Where are the electrons of W³⁸⁺?

W³⁸⁺ (krypton-like tungsten) has 36 electrons and a fixed nucleus, with H = Σᵢ(−½∇ᵢ² − 74/rᵢ) + W (continuum, nonrelativistic, atomic units), where W sums 1/rᵢⱼ over 630 pairs. Let n count the electrons within R of the nucleus. Bound ⟨n⟩ in an exact ground state, of energy E, for R = 0.027, 0.097, 0.31 and 0.59 bohr.

Bounds are rounded outwards (lower ones down, upper ones up). The gap and percentages come from the printed numbers.

The Hartree–Fock determinant [Ar] 3d¹⁰ 4s² 4p⁶ ¹S gives E ≤ −14419. So for any number t, a lower bound L on H + tn gives, in the ground state, t⟨n⟩ ≥ L − E ≥ L + 14419. Smearing the 36 electrons to Gaussians of width s lowers their repulsion, and their difference from a screening charge (charges q shaped like exp(−r²/a²)) has a positive Coulomb energy. Dropping that square gives Onsager's inequality W ≥ Σᵢu(rᵢ) − D, with u(r) = maxₛ[Σq erf(r/√(a² + s²))/r − 1/(√(2π)s)] and D = ΣΣqq′/√(π(a² + a′²)). That leaves independent electrons, whose lowest levels we add up. At t = 0, (q, a) = (1.7, 0.02), (5.7, 0.055), (17.4, 0.15), (11.1, 0.36) gives D ≤ 3156.86 (the unrounded sum of self-energies near 57.6, 236, 805, 137 and cross terms near 187, 221, 59.1, 700, 196, 559). At a few radii, with one term for each Gaussian and the smeared electron's self-energy last, adding the terms as rounded:

r | best s | u(r) | screened charge 74 − ru
0.01 | 0.014 | 74 + 112 + 130 + 35 − 28 = 323 | 70.8
0.02 | 0.016 | 62 + 108 + 129 + 35 − 25 = 309 | 67.8
0.05 | 0.025 | 33.1 + 86.4 + 124.6 + 34.5 − 16.0 = 262.6 | 60.9
0.1 | 0.040 | 17.0 + 54.9 + 111.0 + 33.7 − 10.0 = 206.6 | 53.3
0.2 | 0.068 | 8.5 + 28.5 + 79.5 + 31.1 − 5.9 = 141.7 | 45.7
0.5 | 0.19 | 3.40 + 11.40 + 34.68 + 20.37 − 2.10 = 67.75 | 40.1
1 | 0.43 | 1.70 + 5.69 + 17.37 + 10.97 − 0.93 = 34.80 | 39.2

Lower bounds on the filled levels of −½∇² − 74/r + u are 1s² −2430.42, 2s² −457.22, 2p⁶ −442.53, 3s² −152.36, 3p⁶ −145.49, 3d¹⁰ −132.60, 4s² −71.38, 4p⁶ −68.34, so E ≥ −11486.92 − 3156.86 ≥ −14644. That gap, 225 or 1.6% of the upper bound's size, gets divided by t, so t can't be small, while a large t distorts the atom.

The term tn is a barrier of radius R for t > 0, which bounds the count from below, and a well for t < 0, which bounds it from above. The screening is refitted each time. The table has the best t tried from a round series, and, if that gives information, a smaller and a larger one.

R | t | L | count
0.027 | 500 | −13696 | ≥ 1.4
0.027 | 1000 | −12833 | ≥ 1.5
0.027 | 2000 | −11407 | ≥ 1.5
0.027 | −500 | −15684 | ≤ 2.6
0.027 | −1000 | −16830 | ≤ 2.5
0.027 | −2000 | −19556 | ≤ 2.6
0.097 | 100 | −13676 | ≥ 7.4
0.097 | 200 | −12787 | ≥ 8.1
0.097 | 500 | −10808 | ≥ 7.2
0.097 | −100 | −15700 | ≤ 12.9
0.097 | −200 | −16864 | ≤ 12.3
0.097 | −500 | −21210 | ≤ 13.6
0.31 | 30 | −13814 | ≥ 20.1
0.31 | 70 | −12764 | ≥ 23.6
0.31 | 150 | −11217 | ≥ 21.3
0.31 | −30 | −15500 | ≤ 36.1 (no information)
0.31 | −70 | −16774 | ≤ 33.7
0.31 | −150 | −19527 | ≤ 34.1
0.59 | 30 | −13622 | ≥ 26.5
0.59 | 70 | −12430 | ≥ 28.4
0.59 | 150 | −10421 | ≥ 26.6
0.59 | −700 | −39791 | ≤ 36.3 (no information)

For the barrier of height 70 and radius 0.31, (q, a) = (1.8, 0.02), (6, 0.058), (12.9, 0.15), (15.3, 0.38) gives D ≤ 2811.71 and, per electron, the lower bounds 1s² −2378.82, 2s² −402.72, 2p⁶ −388.82, 3s² −102.83, 3p⁶ −95.04, 3d¹⁰ −79.88, 4s² −62.33, 4p⁶ −59.34, so H + tn ≥ −9951.40 − 2811.71 ≥ −12764. Hence ⟨n⟩ ≥ (−12764 + 14419)/70 ≥ 23.6. Keeping the screening of t = 0 would give only 23.2.

For the well of depth 70 and radius 0.31, (q, a) = (1.7, 0.02), (5.5, 0.055), (19.5, 0.16), (9.3, 0.23) gives D ≤ 3554.44 and, per electron, the lower bounds 1s² −2486.75, 2s² −513.00, 2p⁶ −498.31, 3s² −206.81, 3p⁶ −200.43, 3d¹⁰ −188.24, 4f⁸ −91.37, so H + tn ≥ −13218.92 − 3554.44 ≥ −16774. Hence ⟨n⟩ ≤ (−16774 + 14419)/(−70) ≤ 33.7. Keeping the screening of t = 0 would give only 34.0.

Taking the best rows, and that the count lies between 0 and 36:

R | subshells with ⟨r⟩ < R | determinant's count | certified count | enclosed charge 74 − ⟨n⟩
0.027 | 1s | 2.0 | 1.5 to 2.5 | 71.5 to 72.5
0.097 | 1s 2s 2p | 10.0 | 8.1 to 12.3 | 61.7 to 65.9
0.31 | 1s 2s 2p 3s 3p 3d | 27.9 | 23.6 to 33.7 | 40.3 to 50.4
0.59 | 1s 2s 2p 3s 3p 3d 4s 4p | 35.0 | 28.4 to 36.0 | 38.0 to 45.6

The intervals span 50%, 42%, 36% and 22% of the determinant's counts. On average at most 7.6 electrons lie beyond 0.59 bohr.